Shifting the density of three strictly correlated dipoles on 7 sites of a square lattice

A finite lattice model has three dipoles, at most one per site. The sites are A (1,0), B (2,0), C (3,0), D (0,1), E (1,1), F (2,1), G (3,1):

    A B C
  D E F G

The dipolar pair energy 200/r³ is rounded to w = 200, 71, 25, 18, 7, 6 at squared distances r² = 1, 2, 4, 5, 9, 10. For 0 ≤ x ≤ 0.75 the mean occupations are ρ = A 0.85 − x, B 0.75 − x, C 0.4, D 0.25 + x, E 0.4, F 0.35, G x. A plan is a mixture of configurations (lists of occupied sites) with these means, and V(x) is the least mean repulsion of any plan.

The pair energies are
    B   C  D   E   F   G
A 200  25 71 200  71  18
B     200 18  71 200  71
C          6  18  71 200
D            200  25   7
E                200  25
F                    200

Lower bounds. For a potential u on the sites, let c be the least of repulsion minus summed u over the 35 configurations. Averaging over a plan gives V(x) ≥ c + Σ u_i ρ_i(x), a line of slope u_D + u_G − u_A − u_B. Each u below is optimal at the stated x, and a configuration that attains c is in brackets.
1. At x = 0, u = (304, 426, 122, 76, 258, 258, 0) has c = 289 − 806 = −517 (ABD) and Σuρ = 839.2 − 654x, so V ≥ 322.2 − 654x.
2. At x = 0.75, u = (0, 0, 117, 106, 136, 136, 247) has c = 96 − 353 = −257 (ADG) and Σuρ = 175.3 + 353x, so V ≥ −81.7 + 353x.
3. Lines 1 and 2 cross at x ≈ 0.40, where u = (71, 71, 6, 122, 193, 71, 0) has c = 102 − 199 = −97 (ACD) and Σuρ = 248.55 − 20x, so V ≥ 151.55 − 20x.
4. Lines 1 and 3 cross at x ≈ 0.27, where u = (233, 309, 122, 122, 233, 187, 0) has c = 289 − 664 = −375 (ABD) and Σuρ = 667.75 − 420x, so V ≥ 292.75 − 420x.
5. Lines 2 and 3 cross at x ≈ 0.63, where u = (0, 0, 76, 65, 136, 14, 84) has c = 96 − 149 = −53 (ADG) and Σuρ = 105.95 + 149x, so V ≥ 52.95 + 149x.
6. Lines 1 and 4 cross at x ≈ 0.13, where u = (304, 350, 122, 122, 304, 228, 0) has c = 289 − 776 = −487 (ABD) and Σuρ = 801.6 − 532x, so V ≥ 314.6 − 532x.
7. Lines 3 and 4 cross at x ≈ 0.35, where u = (187, 233, 122, 122, 263, 187, 0) has c = 102 − 431 = −329 (ACD) and Σuρ = 583.65 − 298x, so V ≥ 254.65 − 298x.
8. Lines 3 and 5 cross at x ≈ 0.58, where u = (65, 0, 0, 65, 201, 79, 8) has c = 167 − 209 = −42 (ADF) and Σuρ = 179.55 + 8x, so V ≥ 137.55 + 8x.
9. Lines 2 and 5 cross at x ≈ 0.66, where u = (0, 0, 76, 65, 136, 136, 206) has c = 96 − 271 = −175 (ADG) and Σuρ = 148.65 + 271x, so V ≥ −26.35 + 271x.
10. Lines 1 and 6 cross at x ≈ 0.06, where u = (304, 380, 122, 122, 304, 258, 0) has c = 289 − 806 = −517 (ABD) and Σuρ = 834.6 − 562x, so V ≥ 317.6 − 562x.
11. Lines 4 and 6 cross at x ≈ 0.20, where u = (263, 309, 122, 122, 263, 187, 0) has c = 289 − 694 = −405 (ABD) and Σuρ = 705.25 − 450x, so V ≥ 300.25 − 450x.
12. Lines 4 and 7 cross at x ≈ 0.31, where u = (187, 263, 122, 122, 233, 187, 0) has c = 102 − 431 = −329 (ACD) and Σuρ = 594.15 − 328x, so V ≥ 265.15 − 328x.
13. Lines 3 and 7 cross at x ≈ 0.37, where u = (141, 141, 76, 122, 263, 141, 0) has c = 102 − 339 = −237 (ACD) and Σuρ = 441.05 − 160x, so V ≥ 204.05 − 160x.

Upper bounds. At both ends, and wherever the highest line changes, a plan attains it:
x = 0: 0.25 ABD + 0.25 ABE + 0.25 ACF + 0.15 BCE + 0.1 ABF costs 0.25·289 + 0.25·471 + 0.25·167 + 0.15·289 + 0.1·471 = 322.2.
Lines 1 and 10, x = 4.6/92 = 0.05: 0.3 ACF + 0.25 ABD + 0.25 ABE + 0.1 BCE + 0.05 BDF + 0.05 BEG costs 0.3·167 + 0.25·289 + 0.25·471 + 0.1·289 + 0.05·243 + 0.05·167 = 289.5.
Lines 10 and 6, x = 3/30 = 0.1: 0.35 ACF + 0.25 ABD + 0.15 ABE + 0.1 BDE + 0.1 BEG + 0.05 BCE costs 0.35·167 + 0.25·289 + 0.15·471 + 0.1·289 + 0.1·167 + 0.05·289 = 261.4.
Lines 6 and 11, x = 14.35/82 = 0.175: 0.325 ACF + 0.25 ABD + 0.175 BEG + 0.15 BDE + 0.075 ACE + 0.025 ADF costs 0.325·167 + 0.25·289 + 0.175·167 + 0.15·289 + 0.075·243 + 0.025·167 = 221.5.
Lines 11 and 4, x = 7.5/30 = 0.25: 0.25 ACF + 0.25 BEG + 0.15 ACD + 0.15 BDE + 0.1 ABD + 0.1 ADF costs 0.25·167 + 0.25·167 + 0.15·102 + 0.15·289 + 0.1·289 + 0.1·167 = 187.75.
Lines 4 and 12, x = 27.6/92 = 0.3: 0.3 BEG + 0.25 ACD + 0.15 ACF + 0.15 ADF + 0.1 BDE + 0.05 BDF costs 0.3·167 + 0.25·102 + 0.15·167 + 0.15·167 + 0.1·289 + 0.05·243 = 166.75.
Lines 12 and 7, x = 10.5/30 = 0.35: 0.35 BEG + 0.25 ACD + 0.2 ADF + 0.1 CDF + 0.05 ACF + 0.05 BDE costs 0.35·167 + 0.25·102 + 0.2·167 + 0.1·102 + 0.05·167 + 0.05·289 = 150.35.
Lines 7 and 13, x = 50.6/138 = 11/30: 11/30 BEG + 0.25 ACD + 13/60 ADF + 2/15 CDF + 1/60 ACE + 1/60 BDE costs (11/30)·167 + 0.25·102 + (13/60)·167 + (2/15)·102 + (1/60)·243 + (1/60)·289 = 8723/60.
Lines 13 and 3, x = 52.5/140 = 0.375: 0.375 BEG + 0.25 ACD + 0.225 ADF + 0.125 CDF + 0.025 CDE costs 0.375·167 + 0.25·102 + 0.225·167 + 0.125·102 + 0.025·224 = 144.05.
Lines 3 and 8, x = 14/28 = 0.5: 0.25 ADG + 0.25 BEG + 0.25 CDF + 0.15 CDE + 0.1 ADF costs 0.25·96 + 0.25·167 + 0.25·102 + 0.15·224 + 0.1·167 = 141.55.
Lines 8 and 5, x = 84.6/141 = 0.6: 0.35 CDF + 0.25 ADG + 0.2 DEG + 0.15 BEG + 0.05 CDE costs 0.35·102 + 0.25·96 + 0.2·232 + 0.15·167 + 0.05·224 = 142.35.
Lines 5 and 9, x = 79.3/122 = 0.65: 0.35 CDF + 0.3 DEG + 0.2 ADG + 0.05 BDG + 0.05 BEG + 0.05 CEG costs 0.35·102 + 0.3·232 + 0.2·96 + 0.05·96 + 0.05·167 + 0.05·243 = 149.8.
Lines 9 and 2, x = 55.35/82 = 0.675: 0.325 CDF + 0.325 DEG + 0.175 ADG + 0.075 BDG + 0.075 CEG + 0.025 DFG costs 0.325·102 + 0.325·232 + 0.175·96 + 0.075·96 + 0.075·243 + 0.025·232 = 156.575.
x = 0.75: 0.4 DEG + 0.25 CDF + 0.15 CDG + 0.1 ADG + 0.1 DFG costs 0.4·232 + 0.25·102 + 0.15·213 + 0.1·96 + 0.1·232 = 183.05.
Mixing neighbouring plans attains it in between, so V is exact throughout. Its greatest sag below its end-to-end chord is 108.79, and relative to that the largest gap was 77% with 2 lines, 31% with 3, 7.1% with 4 or 5, 4.6% with 6, 2.1% with 7, 1.5% with 8 to 10, 1.0% with 11 and 0.53% with 12.

At a kink two potentials are optimal, so their difference stops a combination of counts n from fluctuating:
x | slope | in every optimal plan
0.05 | −654 → −562 | n(DE) − n(B) = 0
0.1 | −562 → −532 | n(BF) = 1
0.175 | −532 → −450 | n(CDG) = 1
0.25 | −450 → −420 | n(AE) = 1
0.3 | −420 → −328 | n(AB) = 1
0.35 | −328 → −298 | n(E) − n(B) = 0
11/30 | −298 → −160 | n(DEG) − n(B) = 1
0.375 | −160 → −20 | n(DG) = 1
0.5 | −20 → 8 | 79n(B) + 65n(D) + 14n(AC) = 79, and also n(ABC) = 1
0.6 | 8 → 149 | 141n(CG) + 65n(BD) = 206
0.65 | 149 → 271 | n(FG) = 1
0.675 | 271 → 353 | n(CDG) = 2
For any bias b between 8 and 149, V(x) − bx is least at x = 0.6.